Weighted clusters for the spin-1/2 XXZ model on the diamond-decorated face-centred cubic lattice, J = (1, 1), Δ = 3

Spins 1/2 sit on the infinite face-centred cubic lattice with every bond replaced by a bonded pair of sites, each joined to both its ends. Its 3D cell has 13 sites (A, B1 to B12), and B1(0,−1,0) is B1 shifted by (0,−1,0) cells. Each cell's 30 bonds form two symmetry classes:
class 1, J₁ = 1: A–B1, A–B1(0,−1,0), A–B2, A–B2(0,1,1), A–B3, A–B3(1,0,1), A–B4, A–B4(1,−1,0), A–B5, A–B5(0,0,−1), A–B6, A–B6(1,−1,0), A–B7, A–B7(−1,0,0), A–B8, A–B8(0,1,1), A–B9, A–B9(−1,0,0), A–B10, A–B10(0,0,−1), A–B11, A–B11(1,0,1), A–B12, A–B12(0,−1,0) (making a connected net)
class 2, J₂ = 1: B1–B12, B2–B8, B3–B11, B4–B6, B5–B10, B7–B9 (making dimers)
H = Σ J (SˣᵢSˣⱼ + SʸᵢSʸⱼ + Δ SᶻᵢSᶻⱼ) counts each bond once, with Δ = 3 and ħ = 1. Bound the ground-state energy per site, e.

Bounds are rounded outwards (lower ones down, upper ones up). Gaps and percentages come from the printed numbers.

Let t₁, t₂ be the means of ⟨SˣSˣ + SʸSʸ⟩ over each class and z₁, z₂ those of ⟨SᶻSᶻ⟩ over each class. Then e = (24/13)t₁ + (6/13)t₂ + (72/13)z₁ + (18/13)z₂. One bond splits by its total Sᶻ, with levels −1.25, −0.25, 0.75. Term by term, e ≥ −(30/13) × 1.25 > −2.8847.

Any state bounds e from above. These repeat a unit along the given cell vectors, perhaps with commuting or disjoint gates on top, so that interval arithmetic can evaluate them on the infinite lattice.
optimized unit | repeated by | e ≤
13 unentangled spins | (1,0,0) (0,1,0) (0,0,1) | −1.0384
13 spins with 30 commuting gates exp(−iθSᶻSᶻ), one a bond, in local axes | (1,0,0) (0,1,0) (0,0,1) | −1.0515
one 13-site cluster | (1,0,0) (0,1,0) (0,0,1) | −1.0450
one 13-site cluster joined by one 4-site gate | (1,0,0) (0,1,0) (0,0,1) | −1.0466

For Anderson's cluster bound, spread one cell's total couplings, 24 for t₁, 6 for t₂, 72 for z₁ and 18 for z₂, over the matching terms in a cluster, to make an operator W. Averaged over its symmetry copies, ⟨W⟩ = 13e in the ground state, so e ≥ λ/13 for its lowest eigenvalue λ. The weights can be tuned, and other terms added with weights that cancel over equivalent places, since neither changes that average. These are six of 45 clusters tried with tuned weights, each the best trade-off of bound and simplicity in its size range, except V, picked as a weaker contrast:
I, a triangle with two of its 23 neighbours: A, B1, B12, B1(0,−1,0), B12(0,−1,0)
II, a triangle with four of its 23 neighbours: A, B1, B12, B3, B11, B3(1,0,1), B11(1,0,1)
III, a triangle with six of its 23 neighbours: A, B1, B12, B1(0,−1,0), B12(0,−1,0), B3, B11, B3(1,0,1), B11(1,0,1)
IV, a triangle with seven of its 23 neighbours and one further site: A, B1, B12, A(0,1,0), B1(0,−1,0), B12(0,−1,0), A(0,−1,0), B3, B11, B3(1,0,1), B11(1,0,1)
V, a class-2 bond with its two neighbours and eight further sites: B1, B12, A, A(0,1,0), B3, B11, B3(0,1,0), B11(0,1,0), B3(1,0,1), B11(1,0,1), B3(1,1,1), B11(1,1,1)
VI, a triangle with seven of its 23 neighbours and three further sites: A, B1, B12, A(0,1,0), B1(0,−1,0), B12(0,−1,0), A(0,−1,0), B3, B11, B3(1,0,1), B11(1,0,1), A(1,0,1), A(−1,0,−1)

The table has certified lower bounds on e, with the number of free weights in brackets. The gap is from a row's best bound to the best trial state's energy, relative to that energy's magnitude, 1.0515.
cluster | sites | bonds by class | equal weights | tuned weights | added pair terms | added four-site terms | gap | seconds
I | 5 | 4+2 | −1.1475 | none free | none free | none free | 9.1% | <0.1
II | 7 | 6+3 | −1.1025 | −1.1025 (4) | none free | −1.1025 (15) | 4.9% | 0.5
III | 9 | 8+4 | −1.0838 | none free | none free | none free | 3.1% | 0.4
IV | 11 | 12+4 | −1.1373 | −1.0805 (6) | −1.0803 (10) | −1.0803 (108) | 2.7% | 3
V | 12 | 12+5 | −1.0999 | −1.0959 (4) | none free | −1.0958 (15) | 4.2% | 3
VI | 13 | 16+4 | −1.1664 | −1.0801 (2) | none free | not run | 2.7% | 2
On VI, tuned weights close 75% of the gap from −1.1664 and added pair terms none. The 11 sites of IV beat the 12 of V by 0.0155.

Number the sites of IV from 1 to 11. Each row's terms share its weight evenly.
for | terms | equal weight | mean in a ground state of that W | tuned weight
t₁ | 1–2, 1–3, 1–5, 1–6 | 8 | −0.112 | 11.51
t₁ | 1–8, 1–9, 1–10, 1–11 | 8 | 0.000 | 10.66
t₁ | 2–4, 3–4, 5–7, 6–7 | 8 | −0.210 | 1.83
t₂ | 2–3, 5–6 | 3 | 0.056 | 6.6
t₂ | 8–9, 10–11 | 3 | −0.500 | −0.6
z₁ | 1–2, 1–3, 1–5, 1–6 | 24 | −0.210 | 41.71
z₁ | 1–8, 1–9, 1–10, 1–11 | 24 | 0.000 | 30.37
z₁ | 2–4, 3–4, 5–7, 6–7 | 24 | −0.222 | −0.08
z₂ | 2–3, 5–6 | 9 | 0.194 | 5.62
z₂ | 8–9, 10–11 | 9 | −0.250 | 12.38
Equal weights let z₁ be −0.222 on 2–4 but 0.000 on the equivalent 1–8. Tuning gives these two terms the weights −0.020 and 7.6, and both means become −0.242 in a mixture of the tuned W's lowest states. For total Sᶻ = 3/2, 5/2, 7/2, 9/2, 11/2, W's lowest levels are −13.7989, −14.0452, −14.0458, −14.0429, 22.5000, and no other sector goes below the least of them. With these rounded weights, interval Cholesky factorization proves W ≥ −14.0459, so e ≥ −1.0805.

The best lower bound is the table's entry for VI with tuned weights, whose certificate isn't printed. So −1.0801 ≤ e ≤ −1.0515, which is 0.0131 to 0.0417 below the unentangled state's −1.0384.
uncertified mean | optimum of cluster VI | best trial state | difference × coefficient in e
t₁ | −0.0446 | −0.0141 | 0.0563
t₂ | 0.0041 | 0.0004 | −0.0017
z₁ | −0.2419 | −0.2476 | −0.0316
z₂ | 0.2459 | 0.2496 | 0.0051
The last column adds up to 0.0281, which differs from cluster VI's gap of 0.0286 owing to rounding.

Retuning cluster IV, without added terms, at other values of Δ gives these bounds, beside its uncertified means:
Δ | e ≥ | t₁ | t₂ | z₁ | z₂
0 | −0.4013 | −0.27 | 0.21 | −0.03 | 0.04
1 | −0.4616 | −0.14 | −0.16 | −0.04 | −0.14
2 | −0.7538 | −0.07 | 0.01 | −0.23 | 0.24
4 | −1.4165 | −0.03 | 0.002 | −0.25 | 0.25
5 | −1.7565 | −0.03 | 0.002 | −0.25 | 0.25
7 | −2.4416 | −0.02 | 0.001 | −0.25 | 0.25
Used as a trial state at another Δ, the original ground state has energy e + ((24/13)z₁ + (6/13)z₂)(Δ − 3), which can't be below that row's bound. Since e ≤ −1.0515, Δ = 7 gives (24/13)z₁ + (6/13)z₂ ≥ (−2.4416 + 1.0515)/4 ≥ −0.348 and Δ = 2 gives (24/13)z₁ + (6/13)z₂ ≤ (−0.7538 + 1.0515)/(−1) ≤ −0.297.